Barta and Temple with polynomials for a Coulomb-plus-linear potential in a box

(a) A particle in the interval 0 < x < 1, with ψ = 0 on the boundary, has H = −d²/dx² + V with V = 8x − 3/x (ħ²/2m = 1). E₀ is its lowest energy. Enclose E₀.
(b) As in (a), with V = 20x − 3/x.
(c) As in (a), with V = 30x − 3/x.

Bounds are rounded outwards (lower ones down, upper ones up), the second level without V is rounded down, and energy variances are rounded up. Gaps and percentages come from the rounded numbers as printed.

(a) Writing ψ = xf(x) makes f a radial function in 3 dimensions, with ∇²f = f″ + 2f′/x and weight x².

If f > 0 inside, Barta's inequality gives E₀ ≥ inf U, where U = Hf/f.

For f = (1 − x)(1 − x/2) = 1 − 3x/2 + x²/2, Hf = 3/2 + 13x/2 − 12x² + 4x³, and
  (2 − x)(U − 3/2) = 35x/2 − 8x² = x(35/2 − 8x) ≥ 0
so E₀ ≥ 3/2 = 1.5.

For f = (1 − x)(1 − x + x²/3) = 1 − 2x + 4x²/3 − x³/3, Hf = 1/x − 2 + 8x − 15x² + 32x³/3 − 8x⁴/3, and
  x(3 − 3x + x²)(U − 43/9) = 3 − 52x/3 + 106x²/3 − 259x³/9 + 8x⁴ = (x − 9/20)²[(1 − x)(611/45 − 8x) + 161/225] + (66/625 − 599x/6000) ≥ 0
so E₀ ≥ 43/9 > 4.777.

Without V the second level of this sector is 4π² > 39. As for hydrogen, −(1/4)∇² − 3/x ≥ −(3/2)²/(1/4) = −9, which leaves 3/4 of the kinetic energy. As
  V + 3/x = 8x ≥ 0
H's second level is E₁ ≥ 117/4 − 9 > 20 = ρ. If E₁ ≥ ρ, then (H − E₀)(H − ρ) ≥ 0, so a state of mean energy η < ρ and variance σ² gives Temple's bounds η − σ²/(ρ − η) ≤ E₀ ≤ η.

For f = 1 − 8x/5 + 3x²/5, (H − 6)f = 1/(5x) − 24/5 + 79x/5 − 82x²/5 + 24x³/5. Averaging over the normalized measure, ⟨xⁿ⟩ = 3/(n + 3). Then
  ‖f‖² = ⟨1 − 16x/5 + 94x²/25 − 48x³/25 + 9x⁴/25⟩ = 1 − 12/5 + 282/125 − 24/25 + 27/175 = 44/875
  (f, (H − 6)f) = ⟨1/(5x) − 128/25 + 118x/5 − 1114x²/25 + 1013x³/25 − 438x⁴/25 + 72x⁵/25⟩ = 3/10 − 128/25 + 177/10 − 3342/125 + 1013/50 − 1314/175 + 27/25 = −43/1750
  ‖(H − 6)f‖² = ⟨1/(25x²) − 48/(25x) + 734/25 − 3956x/25 + 409x² − 14108x³/25 + 10516x⁴/25 − 3936x⁵/25 + 576x⁶/25⟩ = 3/25 − 72/25 + 734/25 − 2967/25 + 1227/5 − 7054/25 + 31548/175 − 1476/25 + 192/25 = 13/175
so η = 6 + (−43/1750)/(44/875) = 485/88 and σ² = (13/175)/(44/875) − (43/88)² = 9591/7744. Thus E₀ ≥ 485/88 − (9591/7744)/(20 − 485/88) = 2306/425 > 5.425.

So 5.425 ≤ E₀ ≤ 5.512, a gap of 0.78% of the kinetic energy (11.1). Numerically (uncertified) E₀ ≈ 5.4895. On the same scale the lower bounds 1.500, 4.777 and 5.425 miss it by 36%, 6.4% and 0.58%, and the upper by 0.20%.

(b) For f = (1 − x)(1 − 5x/4 + x²/2) = 1 − 9x/4 + 7x²/4 − x³/2, Hf = 3/(2x) − 15/4 + 83x/4 − 87x²/2 + 35x³ − 10x⁴, and
  x(4 − 5x + 2x²)(U − 75/8) = 6 − 93x/2 + 967x²/8 − 475x³/4 + 40x⁴ = 40(x² − 95x/64 + 3/8)² + (1323/512)(x − 8/21)² + 5x²/32 ≥ 0
so E₀ ≥ 75/8 > 9.37.

As for hydrogen, −(1/4)∇² − 3/x ≥ −(3/2)²/(1/4) = −9, which leaves 3/4 of the kinetic energy. As
  V + 3/x = 20x ≥ 0
H's second level is E₁ ≥ 117/4 − 9 > 20 = ρ.

For f = 1 − 5x/3 + 2x²/3, (H − 11)f = 1/(3x) − 10 + 109x/3 − 122x²/3 + 40x³/3. Averaging over the normalized measure, ⟨xⁿ⟩ = 3/(n + 3). Then
  ‖f‖² = ⟨1 − 10x/3 + 37x²/9 − 20x³/9 + 4x⁴/9⟩ = 1 − 5/2 + 37/15 − 10/9 + 4/21 = 29/630
  (f, (H − 11)f) = ⟨1/(3x) − 95/9 + 479x/9 − 971x²/9 + 316x³/3 − 148x⁴/3 + 80x⁵/9⟩ = 1/2 − 95/9 + 479/12 − 971/15 + 158/3 − 148/7 + 10/3 = −19/1260
  ‖(H − 11)f‖² = ⟨1/(9x²) − 20/(3x) + 1118/9 − 6784x/9 + 6427x²/3 − 28996x³/9 + 7868x⁴/3 − 9760x⁵/9 + 1600x⁶/9⟩ = 1/3 − 10 + 1118/9 − 1696/3 + 6427/5 − 14498/9 + 1124 − 1220/3 + 1600/27 = 44/135
so η = 11 + (−19/1260)/(29/630) = 619/58 and σ² = (44/135)/(29/630) − (19/58)² < 6.98. Thus E₀ ≥ 619/58 − 6.98/(20 − 619/58) > 9.92.

So 9.92 ≤ E₀ ≤ 10.68, a gap of 6.2% of the kinetic energy (12.2). Numerically (uncertified) E₀ ≈ 10.501. On the same scale the lower bounds 9.37 and 9.92 miss it by 9.3% and 4.8%, and the upper by 1.5%.

(c) For f = (1 − x)(1 − 7x/5 + 3x²/5) = 1 − 12x/5 + 2x² − 3x³/5, Hf = 9/(5x) − 24/5 + 156x/5 − 351x²/5 + 60x³ − 18x⁴, and
  x(5 − 7x + 3x²)(U − 38/3) = 9 − 235x/3 + 689x²/3 − 248x³ + 90x⁴ = 90(x² − 62x/45 + 3/10)² + (217/45)(x − 177/434)² + 85/868 ≥ 0
so E₀ ≥ 38/3 > 12.66.

As for hydrogen, −(1/4)∇² − 3/x ≥ −(3/2)²/(1/4) = −9, which leaves 3/4 of the kinetic energy. As
  V + 3/x = 30x ≥ 0
H's second level is E₁ ≥ 117/4 − 9 > 20 = ρ.

For f = 1 − 2x + 4x²/3 − x³/3, (H − 15)f = 1/x − 17 + 60x − 79x² + 45x³ − 10x⁴. Averaging over the normalized measure, ⟨xⁿ⟩ = 3/(n + 3). Then
  ‖f‖² = ⟨1 − 4x + 20x²/3 − 6x³ + 28x⁴/9 − 8x⁵/9 + x⁶/9⟩ = 1 − 3 + 4 − 3 + 4/3 − 1/3 + 1/27 = 1/27
  (f, (H − 15)f) = ⟨1/x − 19 + 286x/3 − 222x² + 866x³/3 − 676x⁴/3 + 319x⁵/3 − 85x⁶/3 + 10x⁷/3⟩ = 3/2 − 19 + 143/2 − 666/5 + 433/3 − 676/7 + 319/8 − 85/9 + 1 = −19/2520
  ‖(H − 15)f‖² = ⟨1/x² − 34/x + 409 − 2198x + 6376x² − 11030x³ + 11981x⁴ − 8310x⁵ + 3605x⁶ − 900x⁷ + 100x⁸⟩ = 3 − 51 + 409 − 3297/2 + 19128/5 − 5515 + 35943/7 − 12465/4 + 3605/3 − 270 + 300/11 = 2327/4620
so η = 15 + (−19/2520)/(1/27) = 4143/280 and σ² = (2327/4620)/(1/27) − (57/280)² < 13.6. Thus E₀ ≥ 4143/280 − 13.6/(20 − 4143/280) > 12.18.

So 12.66 ≤ E₀ ≤ 14.80, a gap of 16% of the kinetic energy (13.2). Numerically (uncertified) E₀ ≈ 14.447. On the same scale the lower bounds 12.66 and 12.18 miss it by 14% and 17%, and the upper by 2.7%.